Be³⁺ in a trap and in an electric field of 0.05, m = 2: finding a lower bound with a short, complete proof

An electron moves at distance r from a nucleus of charge 4 fixed at the origin. A harmonic trap of frequency 0.15 is centred on the origin. An electric field of 0.05 is parallel to z. E is the lowest level with angular momentum 2 about the z axis. In atomic units
  H = −∇²/2 + V, with V = −4/r + z/20 + 9r²/800.
A large variational calculation gives a computed E, which guides the searches but is not used in the proofs. The task is to prove a lower bound without a basis set, and to find an upper bound.

The configurations are |z| ≤ r. The lowest state is unique and has no nodes beyond those that its symmetry forces, so it is χ times a function of r and z, where χ = (x + iy)². As ∇²χ = 0, ∇²(χf) = χΔf, where Δf = ∇²f + 2∇χ·∇f/χ. Then
  |∇r|² = 1, |∇z|² = 1, ∇r·∇z = z/r, Δr = 6/r, Δz = 0.

The local energy of φ = χ exp(−S) is
  W = Hφ/φ = V + ΔS/2 − |∇S|²/2.
For any state ψ of this form, integration by parts gives ⟨ψ|H − W|ψ⟩ = ∫|∇ψ − ψ∇φ/φ|²/2 ≥ 0, so E ≥ inf W (Barta's inequality). Here S must be finite inside the region. It may have cusps, but no kink across a surface, which would add a delta function to W. To be checked by hand, the proof must be short, so allow at most 25 terms in the numerator of W minus a constant, as one fraction in r and z. Limits are for ε → 0⁺. Proved bounds are rounded outwards.

A beam search adds simple terms to S one at a time, within that limit, with constants sized from the variational calculation. At each step it keeps up to three forms of S, judged by their gap to the computed E and the length of the numerator, and in all it tries about 140. The steps below retrace the start of the winning form, and show in hindsight that all but the last fall short of the final bound. Each new term is compared with others that are picked afterwards, from those that do clearly worse, or from the best few of those that are too long for the search.

Start with S = αr + βz, for which
  W = (3α − 4)/r − α²/2 − β²/2 − αβz/r + z/20 + 9r²/800.
A search over simple configurations finds a few that bound inf W from above.
  At r = 3, z = −3 (along −z), W is W₁ = −α²/2 + αβ − β²/2 + α − 3317/2400.
  At r = 1, z = 0 (at 90° to +z), W is W₂ = −α²/2 − β²/2 + 3α − 3191/800.
  At r = 2, z = 2 (along +z), W is W₃ = −α²/2 − αβ − β²/2 + 3α/2 − 371/200.
So inf W ≤ W₁/2 + W₂/12 + 5W₃/12 = −α²/2 + αβ/12 − β²/2 + 11α/8 − 3449/1920 = −21077/24960 − (24α − 2β − 33)²/1152 − 11(26β − 3)²/14976. Whatever the coefficients, that is at most −0.844.

Some candidates for a term γf, with all the coefficients optimized (computed):
  f | terms in the numerator | best γ | inf W
  ln(10 + r² − z²) | 27 | 0.044 | −0.840
  rz | 8 | 0.015 | −0.843
  r² | 6 | 0.0062 | −0.856
Another candidate within the limit, r² − z², does better at this step. But the winning form has f = rz, for which Δf = 8z/r, so that S = αr + βz + γrz and
  W = (3α − 4)/r + 4γz/r + z/20 + 9r²/800 − (α + γz)²/2 − (β + γr)²/2 − z(α + γz)(β + γr)/r.
A search over simple configurations finds a few that bound inf W from above.
  At r = 3, z = −1 (at 109° to +z), W is W₁ = −α²/2 + αβ/3 + 2αγ − β²/2 − 10βγ/3 − 6γ² + α − 4γ/3 − 3077/2400.
  At r = 2, z = 0 (at 90° to +z), W is W₂ = −α²/2 − β²/2 − 2βγ − 2γ² + 3α/2 − 391/200.
  At r = 2, z = −2 (along −z), W is W₃ = −α²/2 + αβ + 4αγ − β²/2 − 4βγ − 8γ² + 3α/2 − 4γ − 411/200.
So inf W ≤ W₁/10 + 13W₂/15 + W₃/30 = −α²/2 + αβ/15 + αγ/3 − β²/2 − 11βγ/5 − 13γ²/5 + 29α/20 − 4γ/15 − 9077/4800, which is concave. Whatever the coefficients, that is at most −0.835.

Some candidates for a term δf, with all the coefficients optimized (computed):
  f | terms in the numerator | best δ | inf W
  z³/(5 + r) | 30 | no gain (meaning under about 1% of what is left to gain)
  z²/r | 12 | −0.0014 | −0.8394
  r² | 9 | 0.018 | −0.8252
  z³/r | 13 | no gain
  ln(10 + r² − z²) | 32 | 0.011 | −0.8391
The winning form has f = r², for which Δf = 14, so that S = αr + βz + γrz + δr².
The winning form has one more term, r² − z², which raises inf W to about −0.8216 (computed). But no short proof is found beyond this step, so stop here.
This step's optimum has α ≈ 1.33, β ≈ 0.0546, γ ≈ 0.0151 and δ ≈ 0.0183. To leave room to round the coefficients, aim for E ≥ −0.827.

Round the coefficients to fractions one at a time, optimizing the rest again. Repeat with larger denominators, and keep the shortest proof found. With S = 267r/200 + 11z/200 + 3rz/200 + 7r²/400,
  ∂S/∂r = 267/200 + 7r/200 + 3z/200
  ∂S/∂z = 11/200 + 3r/200
  ΔS = 801/(100r) + 49/200 + 3z/(25r)
Multiply W + 0.827 by D = 80000r, which is positive, one part at a time:
  D(V + 0.827) = −320000 + 66160r + 4000rz + 900r³
  DΔS/2 = 320400 + 9800r + 4800z
  D|∇S|²/2 = r(267 + 7r + 3z)² + 2z(11 + 3r)(267 + 7r + 3z) + r(11 + 3r)²
    = 71410r + 5874z + 3804r² + 3358rz + 66z² + 58r³ + 84r²z + 27rz²
  N = D(W + 0.827) = 400 + 4550r − 1074z − 3804r² + 642rz − 66z² + 842r³ − 84r²z − 27rz²
Put z = 2rv − r, with r ≥ 0 and 0 ≤ v ≤ 1. Then
  N = 400 + 5624r − 4512r² − 2148rv + 899r³ + 1548r²v − 60r³v − 264r²v² − 108r³v²
Rounding each coefficient down gives N ≥ Q, where
  Q = 400 + 5620r − 4520r² − 2150rv + 899r³ + 1540r²v − 60r³v − 264r²v² − 108r³v²
    Its terms come closest to cancelling near r = 2.3, v = 1, so try simple squares, including some that are small there, and choose among them by linear programming:
    = 41r(1 − v)(13 − 5r)²/2 + 16(1 + 6r)(5 − 2r)² + 347rv(2 − r)² + r(1 − v)(150 + 2r + 5r² + 528rv + 216r²v)/2 + r/2 + 3rv/2
In the final forms, every term is a product of squares and of factors that are nonnegative in the allowed ranges, so W ≥ −0.827 everywhere, and E ≥ −0.827.

For an upper bound, try ψ = χP exp(−S), with S = αr and P a polynomial. With the parameters optimized (computed), a constant polynomial gives −0.8072.
For one more term in it, eight candidates are tried. The best, and a few of those that do clearly worse, would give:
  rz: −0.8115
  z: −0.8118
  r³: −0.8086
  r²z: −0.8101
Keep z.
The other seven are tried for the next term, and are listed in the same way:
  r²: −0.8132
  rz²: −0.8119
  rz: −0.8120
  r³: −0.8131
Keep r².

Take S = 4r/3 and P = 60 − 5z − r². By the variational principle E ≤ ⟨WP² + |∇P|²/2⟩/⟨P²⟩, where ⟨X⟩ is the mean of X with weight |χ|² exp(−2S). Here
  W = V + ΔS/2 − |∇S|²/2 = −8/9 + z/20 + 9r²/800
  P² = 3600 − 600z − 120r² + 25z² + 10r²z + r⁴
  |∇P|²/2 = 25/2 + 10z + 2r²
Averaged over directions with weight |χ|², z → 0, z² → r²/7 and z³ → 0. The radial integral has the weight r⁶, with r from 0 to ∞. Every integrand is then a polynomial times an exponential, and ∫rⁿ exp(−kr) = n!/kⁿ⁺¹. This gives ⟨z⟩ = 0, ⟨r²⟩ = 63/8, ⟨z²⟩ = 9/8, ⟨r²z⟩ = 0, ⟨z³⟩ = 0, ⟨r⁴⟩ ≈ 99.67, ⟨r²z²⟩ = 3645/256, ⟨r⁴z⟩ = 0 and ⟨r⁶⟩ ≈ 1850.
With the exact means, ⟨P²⟩ ≈ 2782.8 and ⟨WP² + |∇P|²/2⟩ ≈ −2262.8, which proves E ≤ −0.8131.

Together, −0.827 ≤ E ≤ −0.8131, a window of 0.0139.